Barta's bound for the XY model on a polyhedron of 18 triangles and 6 quadrilaterals

For 17 spins 1/2, H = Σ (−SᵢˣSⱼˣ − SᵢʸSⱼʸ) over 39 bonds: the path 1–2–…–17, 1–4, 1–14, 2–8, 2–16, 3–5, 3–7, 3–8, 4–13, 5–7, 5–12, 5–13, 6–10, 6–12, 7–9, 8–16, 8–17, 9–17, 11–15, 11–17, 12–15, 13–15, 14–16, 15–17. Bound the lowest energy E with total Sᶻ = 1/2, and the step from E to the lowest energy with Sᶻ = 3/2.

Bounds are rounded outwards (lower ones down, upper ones up) unless marked “about”, and the stars' minima are rounded down. Errors and the step's range come from the printed bounds.

Every exchange element is −1/2, though the graph has odd loops, so E ≥ min Hψ/ψ for any ψ > 0 on the 24,310 configurations with 8 spins down. If a counts antiparallel bonds, ψ = 1 has Hψ/ψ = −0.5a. As a is at most 30 and averages 39×2×8×9/(17×16) = 351/17, −15 ≤ E ≤ −10.323.

Take ψ = tᵃ with t = 1.1. Exchanging an antiparallel bond's spins adds −½t^(the change in a) to the diagonal energy. The worst configuration at each a:
a | configurations | down spins of the worst | Hψ/ψ
30 | 7 | {1,3,7,10,12,13,16,17} | −½(30t⁻³) ≥ −11.270
29 | 12 | {1,3,6,8,9,11,13,15} | −½(2t + 2t⁻¹ + 3t⁻² + 17t⁻³ + 2t⁻⁴ + 3t⁻⁵) ≥ −11.250
28 | 39 | {1,3,7,9,11,12,13,16} | −½(2t + 8t⁻¹ + 2t⁻² + 11t⁻³ + t⁻⁴ + 4t⁻⁵) ≥ −11.279
27 | 190 | {2,4,6,8,9,11,12,14} | −½(2t + 3 + 10t⁻¹ + 2t⁻² + 8t⁻³ + 2t⁻⁵) ≥ −11.599
26 | 441 | {1,3,7,8,10,12,13,15} | −½(4t + 12t⁻¹ + 4t⁻² + 6t⁻³) ≥ −11.562
25 | 900 | {1,3,7,8,10,11,13,15} | −½(8t + 8t⁻¹ + 4t⁻² + 5t⁻³) ≥ −11.568
24 | 1835 | {2,5,8,9,11,12,13,14} | −½(2t³ + 2t + 2 + 16t⁻¹ + 2t⁻²) ≥ −11.531
23 | 2844 | {1,2,5,8,9,11,12,13} | −½(3t³ + 5t + 2 + 12t⁻¹ + t⁻²) ≥ −11.615
22 | 3459 | {1,2,7,8,9,11,12,13} | −½(2t³ + 12t + 2 + 6t⁻¹) ≥ −11.659
21 | 3582 | {2,3,5,8,10,12,13,16} | −½(t⁵ + t³ + 3t² + 9t + 2 + 4t⁻¹ + t⁻³) ≥ −11.430
20 | 3258 | {2,3,7,8,11,12,13,15} | −½(4t³ + 2t² + 12t + 2t⁻¹) ≥ −11.382
19 | 2682 | {1,2,6,7,8,9,11,12} | −½(t⁴ + 6t³ + 3t² + 5t + 3t⁻¹ + t⁻³) ≥ −11.030
18 | 1909 | {2,5,6,7,8,12,13,16} | −½(2t⁵ + t⁴ + 4t³ + 2t² + 6t + 1 + 2t⁻¹) ≥ −10.924
17 | 1356 | {2,3,4,5,8,11,12,13} | −½(t⁵ + 2t⁴ + 6t³ + t² + 5t + 1 + t⁻¹) ≥ −10.572
16 | 846 | {1,2,3,5,6,7,11,12} | −½(4t⁵ + t⁴ + 5t³ + 3t² + t + 2t⁻¹) ≥ −10.555
15 | 416 | {2,3,5,6,7,8,11,12} | −½(4t⁵ + 2t⁴ + 5t³ + 2t² + t + t⁻¹) ≥ −10.228
14 | 297 | {2,3,5,6,7,8,12,16} | −½(6t⁵ + 2t⁴ + 4t³ + 2t²) ≥ −10.168
13 | 120 | {2,3,5…9,12} | −½(5t⁵ + t⁴ + 5t³ + t² + t) ≥ −9.241
12 | 99 | {1…7,10} | −½(7t⁵ + 3t³ + t² + t) ≥ −8.789
11 | 18 | {1…8} | −½(7t⁵ + 3t³ + t²) ≥ −8.239
So E ≥ −11.659. Raising t worsens the row a = 22, and lowering it a = 27. Numerically, those values of a hold 16% and 3.1% of the true state's weight.

For comparison, a star of d bonds with Sᶻ = m has its lowest level at −Δ/4 − ½√((d+1)²/4 + (Δ² − 1)m²) if |m| ≤ (d − 1)/2, where Δ = 0 is the zz coupling. Its polarized states, at Δd/4, lie higher. H is half the sum of the stars of 3, 4, 5 and 6 bonds around every site, with the minima −4/4, −½√(2.5² − 1×0.5²), −6/4 and −½√(3.5² − 1×0.5²), so E ≥ ½(−2×1 − 6×1.225 − 6×1.5 − 3×1.733) = −11.7745.

The eigenvector certifies −10.84067 ≤ E ≤ −10.84066. Barta's and Rayleigh's bounds, each optimized, with parameters counted after symmetry and errors relative to that upper end:
  tᵃ (1 parameter): −11.640 (7.4%) and −10.790 (0.47%)
  a factor per bond and site (8 parameters, 0.1 s): −11.580 (6.8%) and −10.794 (0.43%)
  + pairs at distance 2 (17 parameters, 0.3 s): −11.112 (2.5%) and −10.8370 (0.034%)
  + all pairs (20 parameters, 0.3 s): −11.003 (1.5%) and −10.8392 (0.013%)
Rayleigh's best t is about 1.135, and at its unrounded value Barta's bound is about −11.9.

With 7 spins down, such functions give [−10.694, −10.5333]. So by them alone the step lies between −10.694 + 10.8392 = 0.1452 and −10.5333 + 11.003 = 0.4697. That sector's eigenvector certifies [−10.53439, −10.53438], and the two eigenvectors narrow the difference to [0.30627, 0.30629].